Exactly solvable pieces for the spin-1 Heisenberg model on the anisotropic kagome lattice, J = (1/2, 1)

Spins 1 sit on the infinite anisotropic kagome lattice. Its 2D cell has three sites (A, B1, B2), and B1(0,1) is B1 shifted by (0,1) cells. Each cell's six bonds form two symmetry classes:
class 1, J₁ = 1/2: A–B1, A–B1(0,1), A–B2, A–B2(−1,1) (making a connected net)
class 2, J₂ = 1: B1–B2, B1–B2(−1,0) (making chains)
H = Σ J Sᵢ·Sⱼ counts each bond once, with ħ = 1. Bound the ground-state energy per site, e.

Decimal bounds are rounded outwards (lower ones down, upper ones up). Gaps and percentages come from the printed numbers.

Let cₖ be the mean of ⟨S·S⟩ over class k. The classes have 4/3 and 2/3 bonds per site, so e = (2/3)c₁ + (2/3)c₂. An operator inequality on a small piece, averaged over its symmetry copies, constrains c₁ and c₂ in any state. Minimizing e under such constraints gives a lower bound. A piece's sites are numbered as listed, and a sum of spins shares its letter with its quantum number.

Single bonds allow −2 ≤ c₁, c₂ ≤ 1, so e ≥ −8/3, with the optimum c = (−2, −2).

Stars.
(a) On the four-arm star {B1, A, B2, A(0,−1), B2(−1,0)}, K = S₂+S₃+S₄+S₅ and T = S₁+K give S₁·K = (1/2)T(T+1) − (1/2)K(K+1) − 1, with minimum −5 at (K, T) = (4, 3) (next −4 at (3, 2), then −3 at (2, 1)). Its bonds 1–2, 1–4 (class 1) and 1–3, 1–5 (class 2) give 2c₁ + 2c₂ ≥ −5, which the last optimum's −8 violates.
By (a), e = (1/3)(2c₁ + 2c₂) ≥ −5/3, now at c = (−5/4, −5/4).

Simplices.
(b) On the triangle {A, B1, B2}, T = S₁+S₂+S₃ gives S₁·S₂ + S₁·S₃ + S₂·S₃ = (1/2)T(T+1) − 3, with minimum −3 at T = 0 (next −2 at 1, then 0 at 2). Its bonds 1–2, 1–3 (class 1) and 2–3 (class 2) give 2c₁ + c₂ ≥ −3, which the last optimum's −15/4 violates.
The new optimum also rests on a piece of an earlier kind.
(c) On the two-arm star {B1, B2, B2(−1,0)}, K = S₂+S₃ and T = S₁+K give S₁·K = (1/2)T(T+1) − (1/2)K(K+1) − 1, with minimum −3 at (K, T) = (2, 1) (next −2 at (1, 0), then −1 at (1, 1) and (2, 2)). Its two bonds of class 2 give 2c₂ ≥ −3, which the last optimum's −5/2 satisfies.
By (c) and (b), e = (1/6)(2c₂) + (1/3)(2c₁ + c₂) ≥ −1/2 − 1 = −3/2, now at c = (−3/4, −3/2).

Pieces with weighted inner bonds.
(d) On the tailed triangle {B1, B2(−1,0), A, B2}, K = S₃+S₄, L = S₂+K and T = S₁+L give 2S₁·L + S₃·S₄ = T(T+1) − L(L+1) + (1/2)K(K+1) − 4, with minimum −7 at (K, L, T) = (1, 2, 1) and (2, 3, 2) (next −6 at (0, 1, 0)). Its bonds 1–3, 3–4 (class 1) and 1–2, 1–4 (class 2), counted with their weights, give 3c₁ + 4c₂ ≥ −7, which the last optimum's −33/4 violates.
(e) On the bow tie {B1, A, B2, A(0,−1), B2(−1,0)}, K = S₂+S₃, L = S₄+S₅, M = K+L and T = S₁+M give 2S₁·M + S₄·S₅ + S₂·S₃ = T(T+1) − M(M+1) + (1/2)L(L+1) + (1/2)K(K+1) − 6, with minimum −8 at (K, L, M, T) = (1, 1, 2, 1), (1, 2, 3, 2) and (2, 2, 4, 3) (next −7 at (0, 1, 1, 0) and (0, 2, 2, 1)), up to swapping like groups of sites. Its bonds 1–2, 1–4, 2–3, 4–5 (class 1) and 1–3, 1–5 (class 2), counted with their weights, give 6c₁ + 4c₂ ≥ −8, which the last optimum's −21/2 violates.
By (d) and (e), e = (1/9)(3c₁ + 4c₂) + (1/18)(6c₁ + 4c₂) ≥ −7/9 − 4/9 = −11/9, now at c = (−1/3, −3/2).

Trial states give upper bounds.
Point the spins in a plane, with A at 0°, B1 at 105°, B2 at 255° in every cell. Then c₁ = cos 105° and c₂ = cos 150°, so e ≤ −0.7498.
Put B2 down and A and B1 up in every cell. Then 2 of 4 and 2 of 2 bonds are antiparallel, so c = (0, −1) and e ≤ −2/3 < −0.6666.
On each antiparallel bond, with i up and j down, now apply exp(−2iθ SˣᵢSʸⱼ), and write s = sin θ, u = cos θ. These gates commute, and a partner of spin S shortens a site's mean spin by u^(2S). Summing 2S over a site's partners gives m = 4 (A, B1) and 8 (B2). With g = uᵐ⁻¹, a gated bond's ⟨S·S⟩ is multiplied by gᵢgⱼ + s(gᵢ + gⱼ), and any other's by u^(2S) for each partner that its ends don't share:
  c₁ = (1/2)u⁴ − (1/2)u¹⁰ − (1/2)su³ − (1/2)su⁷
  c₂ = −u¹⁰ − su³ − su⁷
At s = 0.2, c ≈ (−0.1276, −1.1769) and e ≤ −0.8696.
Or isolate the two-arm star {B1(0,1), A, A(0,1)} and the two-arm star {B1, B2, B2(−1,0)}, repeated by (1,1) and (1,−1). Rotation-averaged ground states make all other bonds vanish. On {B1(0,1), A, A(0,1)}, K = S₂+S₃ and T = S₁+K give (1/2)S₁·K = (1/4)T(T+1) − (1/4)K(K+1) − 1/2, with minimum −3/2 at (K, T) = (2, 1). On {B1, B2, B2(−1,0)}, the levels are those of (c). So e ≤ (−3/2 − 3)/6 = −3/4 = −0.75.

Each row keeps the pieces above it, except in the last column. Gaps run from the exact fractions above to the −0.8696 of the gated state, relative to its magnitude.
pieces added | inequalities kept for these pieces (the strongest for each left side) | e ≥ | gap | e ≥ from these and single bonds
single bonds | 4 | −2.6667 | 207% | −2.6667
stars | 5 | −1.6667 | 92% | −1.6667
simplices | 1 | −1.5000 | 72% | −1.6667
pieces with weighted inner bonds | 17 | −1.2223 | 41% | −1.2223
The last column also rests on:
  for simplices, e = (1/3)c₂ + (1/3)(2c₁ + c₂) ≥ −2/3 − 1 = −5/3
Of the inequalities kept in all rows together, 18 aren't printed above, as no bound in the table needs them.

So −1.2223 ≤ e ≤ −0.8696. The gated state leaves slack 1.9096 in (d) and 2.5268 in (e). Multiplied by 1/9 and 1/18, that is 60% and 40% of the gap of 0.3527. With e ≤ −0.8696, the inequalities above force −1.392 ≤ c₁ ≤ 0.196; −1.500 ≤ c₂ ≤ 0.087.

Varying J₁ alone also uses:
  8c₁ + 2c₂ ≥ −8, from weights 2 (1–2, 1–3, 1–4, 1–5) and 1 (2–3, 4–5) on the bow tie {A, B1, B2, B1(0,1), B2(−1,1)}
The bound is then a broken line:
J₁ | optimal c | e ≥
0 to 3/4 | (−1/3, −3/2) | −1 − (4/9)J₁
3/4 to 2 | (−4/5, −4/5) | −8/15 − (16/15)J₁